The second electron miniband of an InAs/InP superlattice with six layers in 25 nm

At zero in-plane momentum, an electron's envelope u(z) has H = −(d/dz) p (d/dz) + V, with p = (38.1/m) meV nm² for a relative mass m. These model layers repeat without end:

layer | material | d (nm) | V (meV) | m
1 | InP | 2.5 | 600 | 0.08
2 | InAs | 7 | 0 | 0.023
3 | InP | 2.5 | 600 | 0.08
4 | InAs | 6 | 0 | 0.023
5 | InP | 1 | 600 | 0.08
6 | InAs | 6 | 0 | 0.023

Enclose miniband 2 for all Bloch vectors, in meV.

All bounds are rounded outwards (lower ones down, upper ones up). Widths, gaps and percentages come from the printed bounds.

A free (Neumann) cut lets u jump, so it can only lower the levels. A hard (Dirichlet) one forces u = 0, and can only raise them. Neither leaves any dependence on the Bloch vector. Cutting all six interfaces leaves boxes with levels V + p(jπ/d)², from j = 0 if free and j = 1 if hard. Here p ≈ 476.25, 1656.5, 476.25, 1656.5, 476.25, 1656.5 and pπ²/d² ≈ 752.1, 333.7, 752.1, 454.1, 4700, 454.1. Rounded outwards, the free levels start 0, 0, 0 and the hard ones 334, 455, 455.

Cutting through the middles of layers 1, 3 and 5 leaves three wells.

between layers | lowest free levels ≥ | lowest hard levels ≤
1 and 3 | 92.0 | 113.6, 531.3
3 and 5 | 88.5, 504.4 | 166.5, 770.7
5 and 1 | 88.5, 504.4 | 166.5, 770.7

Sorted, these put miniband 2 in [88.5, 166.5] and miniband 3 above 92.0, which doesn't separate them.

Each level is certified by a count. A layer's solution with end values u and w gives ⟨H − E⟩ = a(u² + w²) − 2buw, where q = √(|E − V|/p), a = pq cot qd and b = pq/sin qd (hyperbolic if E < V). Adding these forms gives an exact Schur complement, a cyclic matrix in which neighbouring interfaces couple by −b (the last by +b if u is antiperiodic). So the levels below E number Σ ⌊qd/π⌋, over layers with E > V, plus that matrix's negative pivots (Wittrick–Williams).

By Floquet theory the bottom of miniband 2 is the second antiperiodic level. At E = 100.8, with p and q unrounded in the later columns:

layer | E − V | q | qd | a | b
1 | −499.2 | 1.0238 | 2.560 | 493.46 | 75.88
2 | 100.8 | 0.2467 | 1.727 | −64.25 | 413.65
3 | −499.2 | 1.0238 | 2.560 | 493.46 | 75.88
4 | 100.8 | 0.2467 | 1.480 | 37.17 | 410.32
5 | −499.2 | 1.0238 | 1.024 | 632.07 | 402.21
6 | 100.8 | 0.2467 | 1.480 | 37.17 | 410.32

From the interface before layer 1, the diagonal is 530.63, 429.21, 429.21, 530.63, 669.24, 669.24 and the corner entry 410.32. These rounded entries have pivots 531, 418, 20.2, 246, −15.7, 80.1, of the same signs as the exact ones, so the count is 0 + 1 = 1 and the bottom is above 100.8.

The top of miniband 2 is the second periodic level. At E = 107:

layer | E − V | q | qd | a | b
1 | −493 | 1.0174 | 2.544 | 490.57 | 76.63
2 | 107 | 0.2542 | 1.779 | −88.97 | 430.31
3 | −493 | 1.0174 | 2.544 | 490.57 | 76.63
4 | 107 | 0.2542 | 1.525 | 19.33 | 421.45
5 | −493 | 1.0174 | 1.017 | 630.26 | 403.03
6 | 107 | 0.2542 | 1.525 | 19.33 | 421.45

From the interface before layer 1, the diagonal is 509.90, 401.60, 401.60, 509.90, 649.59, 649.59 and the corner entry −421.45. These rounded entries have pivots 510, 390, −73.1, 590, 349, −4.1, of the same signs as the exact ones, so the count is 0 + 2 = 2 and the top is below 107.

Bisecting on the same count gives the levels for each choice of cut:

cut at | bottom ≥ | top ≤ | excess over the last row's width | time
every interface | 0 | 455 | 7359% | –
every barrier | 88.5 | 166.5 | 1179% | 0.4 s
middle of layer 1 only | 98.2 | 108.8 | 74% | 0.1 s on average
middle of layer 2 only | 100.8 | 156.3 | 810% | –
middle of layer 3 only | 98.2 | 108.8 | 74% | –
middle of layer 4 only | 99.8 | 123.4 | 287% | –
middle of layer 5 only | 93.7 | 156.3 | 926% | –
middle of layer 6 only | 99.8 | 123.4 | 287% | –
no cut | 100.82 | 106.92 | – | 83 ms

With no cut, the bottom is also at most 100.83 and the top at least 106.91, so the width lies in [6.08, 6.10]. Miniband 1 ends in [93.74, 93.75], so the gap below lies in [7.07, 7.09]. Miniband 3 starts in [156.27, 156.28], so the gap above lies in [49.35, 49.37].